First hole band in a continuum model of twisted bilayer WS₂ at 1.5°

Take a moiré period of 12.1 nm and a mass of 0.4 mₑ, rounded so that a wave p = (h, j), in reciprocal vectors 60° apart, costs 34|p|² = 34(h² + hj + j²) meV. Summing over g = (1, 0), (−1, 1), (0, −1), and with illustrative couplings, one valley's holes see −16 Σ cos(g·r + 128°) in layer 1 and −16 Σ cos(g·r − 128°) in layer 2. Tunnelling out of layer 2 multiplies by −18 Σ exp(iq·r), over q = (−1/3, −1/3), (2/3, −1/3), (−1/3, 2/3). Bloch vector k has p = k + G + K in layer 1 and k + G − K in layer 2, with K = (1/3, 1/3). G is any reciprocal vector. With bands E₁(k) ≤ E₂(k) ≤ …, bound the first one's width W and the gap Δ = min E₂ − max E₁, and test whether the band is topological.

Bounds not marked as approximate are rounded outwards (lower ones down, upper ones up), scaled squared distances up and margins down. Percentages and bounds on W and Δ come from the printed numbers.

The potential is at least −47.6 and the tunnelling at most 54 in norm, so H ≥ 34|p|² − 101.6. Using that on the waves beyond a cutoff, in the Schur complement, gives a lower matrix to set against Ritz's. At Γ and ±K, combine each wave with its turns by 120°, which takes (1, 0) to (−1, 1), and by 240°, weighted by 1, ωᵐ and ω²ᵐ, with ω = exp(2πi/3). H conserves this rotation index m, and the waves with |p|² ≤ 1/3 give these small matrices:

k | m | layer: diagonal entry | size of coupling | lowest level ≤ | with more waves
Γ | 0 | 1: 34/3 − 16 cos 128° ≈ 21.184; 2: 34/3 − 16 cos 128° ≈ 21.184 | 36 | −14.81 | [−16.81, −16.80]
Γ | 1 | 1: 34/3 − 16 cos 248° ≈ 17.33; 2: 34/3 − 16 cos 248° ≈ 17.33 | 18 | −0.67 | [−11.93, −11.92]
Γ | 2 | 1: 34/3 − 16 cos 8° ≈ −4.51; 2: 34/3 − 16 cos 8° ≈ −4.51 | 18 | −22.51 | [−23.69, −23.68]
K | 0 | 1: 34/3 − 16 cos 128° ≈ 21.18; 2: 0 | 18√3 | −22.33 | [−26.21, −26.20]
K | 1 | 1: 34/3 − 16 cos 8° ≈ −4.51 | – | −4.51 | [−18.66, −18.65]
K | 2 | 1: 34/3 − 16 cos 248° ≈ 17.33 | – | 17.33 | [−6.42, −6.41]

Inversion with the layers swapped gives −K the levels of K, with the same m. In the whole zone |k| ≤ 1/√3, and one lower matrix serves for all levels below −15 if the omitted waves lie higher:

waves | omitted waves at least | upper − lower for E₁ and E₂ at the corners
24 | 34(√(13/3) − 1/√3)² − 101.6 ≈ −25 | no bound
42 | 34(√(19/3) − 1/√3)² − 101.6 ≈ 26 | up to about 0.17
72 | 34(√(31/3) − 1/√3)² − 101.6 ≈ 135 | up to about 0.00040

The symmetry k → −k, the rotations and a mirror with complex conjugation leave 1/12 of the zone, a triangle with corners Γ = (0, 0), M = (1/2, 0) and K = (1/3, 1/3). Cut it into cells, and let μ ≤ E₁ be the lower matrix's least eigenvalue. For any point c, μ − 34|k − c|² is concave in k, so its least value at the corners bounds the whole cell. With rounded entries, four triangles give E₁ ≥ −26.81:

corners | μ there | c | 34 × squared distance to c | least difference
Γ, (1/4, 0), (1/6, 1/6) | −23.69, −24.96, −25.23 | (0.14, 0.12) | 1.73, 0.46, 0.15 | −25.42
(1/6, 1/6), (1/3, 1/12), K | −25.23, −25.71, −26.21 | (0.31, 0.25) | 1.35, 0.84, 0.33 | −26.58
(1/4, 0), M, (1/6, 1/6) | −24.96, −25.92, −25.23 | (0.37, 0.06) | 0.86, 0.44, 1.06 | −26.36
(1/3, 1/12), M, K | −25.71, −25.92, −26.21 | (0.41, 0.18) | 0.77, 0.83, 0.60 | −26.81

From above, freeze each cell's lowest state at its centre. Its energy is convex in k, so the corners prove E₁ ≤ −22.80:

corners | frozen state's energy there
Γ, (1/4, 0), (1/12, 1/12) | −22.80, −24.29, −24.10
(1/12, 1/12), (1/4, 0), (1/6, 1/6) | −23.96, −24.62, −24.97
(1/6, 1/6), M, K | −24.59, −24.95, −25.46
(1/4, 0), M, (1/6, 1/6) | −24.69, −25.25, −24.61

E₂ is bounded from below like E₁, after adding to the lower matrix a large multiple of the projector on the centre's lowest state, which has rank one. Conversely, E₁ ≤ −26.20774 at K, E₁ ≥ −23.68967 at Γ and E₂ ≤ −18.81530 at M, so Δ ≤ 4.87437 and W ≥ 2.51807. The slack is the distance to that, as a share of it. Now bisect the worst cell repeatedly, each half keeping its parent's bound if that is better. Here the corner values and distances aren't rounded.

triangles, at most | min E₁ ≥ | max E₁ ≤ | min E₂ ≥ | W ≤ | slack | time
4 | −26.78 | −22.80 | −20.00 | 3.98 | 58% | 0.1 s
16 | −26.225 | −23.689 | −18.962 | 2.536 | 0.71% | 0.6 s
64 | −26.20785 | −23.68938 | −18.81571 | 2.51847 | 0.016% | 2.3 s

So 2.51807 ≤ W ≤ 2.51847 and 4.87367 ≤ Δ ≤ 4.87437 meV. The band is isolated, with Δ/W ≥ 1.9, and has m = 2, 0 and 0 at Γ, K and −K. Up to sign, their sum is the Chern number modulo 3, so it isn't zero.

As the bias (half of which is added to layer 1, and half taken from the last layer) varies from its 0 meV, these are the lowest state's m and the least margin by which it lies below the next:

bias | Γ | K | −K
0 | 2, by 6.8 | 0, by 7.5 | 0, by 7.5
5 | 2, by 7.1 | 0, by 10 | 0, by 4.6
15 | 2, by 8.7 | 0, by 16 | 1, by 0.50
40 | 2, by 13 | 0, by 29 | 1, by 9.7
80 | 2, by 18 | 0, by 32 | 1, by 16

So bands 1 and 2 touch at −K between 5 and 15.